Choosing moments to bound the energy of tetrathiafulvalene in the Pariser–Parr–Pople model

The molecule is C₆H₄S₄, with the SMILES C1=CSC(=C2SC=CS2)S1. Its 10 heavy atoms, numbered in that order, have one π orbital each, and the 11 bonds are 1–2–…–9, 1–10, 4–10 and 5–9. The Hamiltonian is H = −t Σ hᵢⱼ + Σ εᵢnᵢ + U Σ nᵢ↑nᵢ↓ + Σ Vᵢⱼ(nᵢ − zᵢ)(nⱼ − zⱼ), where hᵢⱼ = Σσ (c†ᵢσ cⱼσ + h.c.) hops along a bond. Here t = 2.4 eV and U = 11.13 eV. The site energy εᵢ is −8 eV on sulfurs 3, 6, 9 and 10, and 0 elsewhere. The core charge zᵢ is 2 on atoms 3, 6, 9 and 10, and 1 elsewhere. The geometry is idealized as flat, with bonds of 1.4 Å, regular rings and radial bonds from the rings; 3–4–5–6 is trans. The last sum has each pair of atoms once. At r Å apart, Vᵢⱼ is the Mataga–Nishimoto form U/(1 + Ur/14.4) rounded to 0.01 eV, which at the shortest distances gives 5.35 eV at 1.40 Å, 4.05 eV at 2.265 Å and 3.80 eV at 2.495 Å.

E₀ is the lowest energy of this finite lattice model with 14 π electrons. Which of nine families of constraints raise a lower bound on it most?

Bounds are rounded outwards (lower ones down, upper ones up), and in the table of candidates, shares between 1.5% and 2% are rounded down. Unless stated otherwise, gaps and percentages come from the printed numbers.

The Hückel levels are −10.212, −9.735, −8.527 (twice), −2.400, −1.761, −0.188, 2.927 (twice) and 3.495 eV, so 14 free electrons close a shell below a gap of 3.115 eV, at a total of −82.70 eV. With the interaction, the best determinant found, which breaks spin symmetry with |n↑ − n↓| up to 0.36, gives E₀ ≤ −34.891 eV, and a Lanczos vector of spin 0 over 14,400 determinants gives E₀ ≤ −36.602 eV. Their difference, 1.711 eV, serves as the correlation energy.

A ground state makes the matrix ⟨A†B⟩ positive semidefinite for A, B in any list of operators, and has ⟨A†(Σnᵢ − 14)⟩ = 0, so the least ⟨H⟩ under these conditions is a lower bound. The first list has 1, cᵢσ, nᵢ, nᵢ↑nᵢ↓, cᵢ↑cᵢ↓, the spins Sᵢ and their adjoints. Averaging over spin rotations and the four permutations of the atoms that preserve H leaves 104 unknown moments, and the bound is −42.462 eV. No state has the optimal moments found. They make atom 1 empty, single and double with probabilities p₀ = 0.000, p₁ = 0.853 and p₂ = 0.147, for which Cauchy–Schwarz limits √(⟨h₁₂⟩² + ⟨h₁,₁₀⟩²) to √(8p₁)(√p₀ + √p₂) = 1.00, yet they have √(1.638² + 0.836²) = 1.84.

At atom 4 the equations of motion are
  [c₄↑, H] = −2.4c₃↑ − 2.4c₅↑ − 2.4c₁₀↑ + 11.13n₄↓c₄↑ + φc₄↑,
  [n₄↓c₄↑, H] = 11.13n₄↓c₄↑ + φn₄↓c₄↑ − 2.4(n₄↓c₃↑ − S⁻₄c₃↓ + c†₃↓c₄↑c₄↓) − 2.4(n₄↓c₅↑ − S⁻₄c₅↓ + c†₅↓c₄↑c₄↓) − 2.4(n₄↓c₁₀↑ − S⁻₄c₁₀↓ + c†₁₀↓c₄↑c₄↓),
where φ = 5.35(n₃ − 2) + 5.35(n₅ − 1) + 5.35(n₁₀ − 2) + 4.05(n₁ − 1) + … is the potential of the other atoms.
They suggest some of these nine candidates, each taken together with adjoints, spin-rotated images and i ↔ j:
- Hubbard operators: nᵢ↓cᵢ↑ on the 10 atoms
- hops: Σσ c†ᵢσ cⱼσ on the 11 bonds
- triplet pairs: cᵢ↑cⱼ↑ on the 11 bonds
- spin-dressed electrons: Sᶻᵢcⱼ↑ + S⁻ᵢcⱼ↓ on the 11 bonds
- pair-dressed holes: c†ⱼ↓cᵢ↑cᵢ↓ on the 11 bonds
- electron triples: cᵢ↑cᵢ↓cⱼ↑ on the 11 bonds
- assisted hops: Σσ (nᵢ,−σ − ½)c†ᵢσ cⱼσ on the 11 bonds
- distant hops: c†ᵢσ cₖσ′ on the 14 pairs i, k two bonds apart
- two-site density matrices: ρ ⪰ 0 on the 11 bonds

Each round tries every candidate left. The table gives the share of the remaining gap that it closes, and the best is kept. A row ends when its family is kept. We stop after six rounds. Figures for sets whose bounds aren't printed use unrounded values.

candidate | round 1 | round 2 | round 3 | round 4 | round 5 | round 6
Hubbard operators | 46%
hops | 34% | 21% | 32% | 59%
triplet pairs | 0% | 0% | 18% | 8% | 33%
spin-dressed electrons | 0% | 32% | 23% | 20% | 32% | 11%
pair-dressed holes | 37% | 5% | 6% | 10% | 6% | 1.7%
electron triples | 0% | 15% | 18% | 16% | 10% | 1.9%
assisted hops | 44% | 42%
distant hops | 23% | 16% | 33%
two-site density matrices | 39% | 17% | 33% | 16% | 4% | 3%

round | added | moments | largest block | seconds for the kept set | E₀ ≥ | gap/correlation energy
1 | Hubbard operators | 142 | 6 | 0.1 | −39.782 | 186%
2 | assisted hops | 361 | 18 | 0.5 | −38.446 | 108%
3 | distant hops | 704 | 25 | 1.5 | −37.831 | 72%
4 | hops | 896 | 31 | 2.7 | −37.112 | 30%
5 | triplet pairs | 903 | 31 | 2.6 | −36.944 | 20%
6 | spin-dressed electrons | 1008 | 31 | 3.2 | −36.907 | 18%

The spin-dressed electrons work together with the Hubbard operators: they raise the bound by under 0.001 eV in round 1, but by 1.011 eV in round 2. Once the Hubbard operators are in, the gain from two-site density matrices falls from 2.262 eV to 0.551 eV. Leaving one family out of the final set multiplies its gap by 1.07 (Hubbard operators), 1.90 (assisted hops), 1.63 (distant hops), 3.1 (hops), 1.14 (triplet pairs) and 1.12 (spin-dressed electrons).

Here are some uncertified moments of the optima found, beside the symmetry-averaged trial state's. Some spin correlations are left out.

moment | round 1 | round 2 | round 6 | trial state
⟨n₁⟩ | 1.249 | 1.206 | 1.195 | 1.175
⟨n₃⟩ | 1.599 | 1.641 | 1.655 | 1.677
⟨n₄⟩ | 1.303 | 1.305 | 1.299 | 1.296
⟨n₁↑n₁↓⟩ | 0.291 | 0.283 | 0.278 | 0.267
⟨n₃↑n₃↓⟩ | 0.604 | 0.659 | 0.664 | 0.687
⟨n₄↑n₄↓⟩ | 0.345 | 0.367 | 0.358 | 0.357
⟨h₁₂⟩ | 1.277 | 1.390 | 1.361 | 1.437
⟨h₁,₁₀⟩ | 0.881 | 0.888 | 0.848 | 0.835
⟨h₃₄⟩ | 0.781 | 0.685 | 0.660 | 0.616
⟨h₄₅⟩ | 1.032 | 1.204 | 1.176 | 1.233
⟨S₁·S₂⟩ | – | – | −0.326 | −0.351
⟨S₁·S₁₀⟩ | – | – | −0.069 | −0.062
⟨S₃·S₄⟩ | – | – | −0.032 | −0.020
⟨S₄·S₅⟩ | – | – | −0.258 | −0.269

With the multipliers checked in interval arithmetic, the families kept give −36.907 ≤ E₀ ≤ −36.602 eV.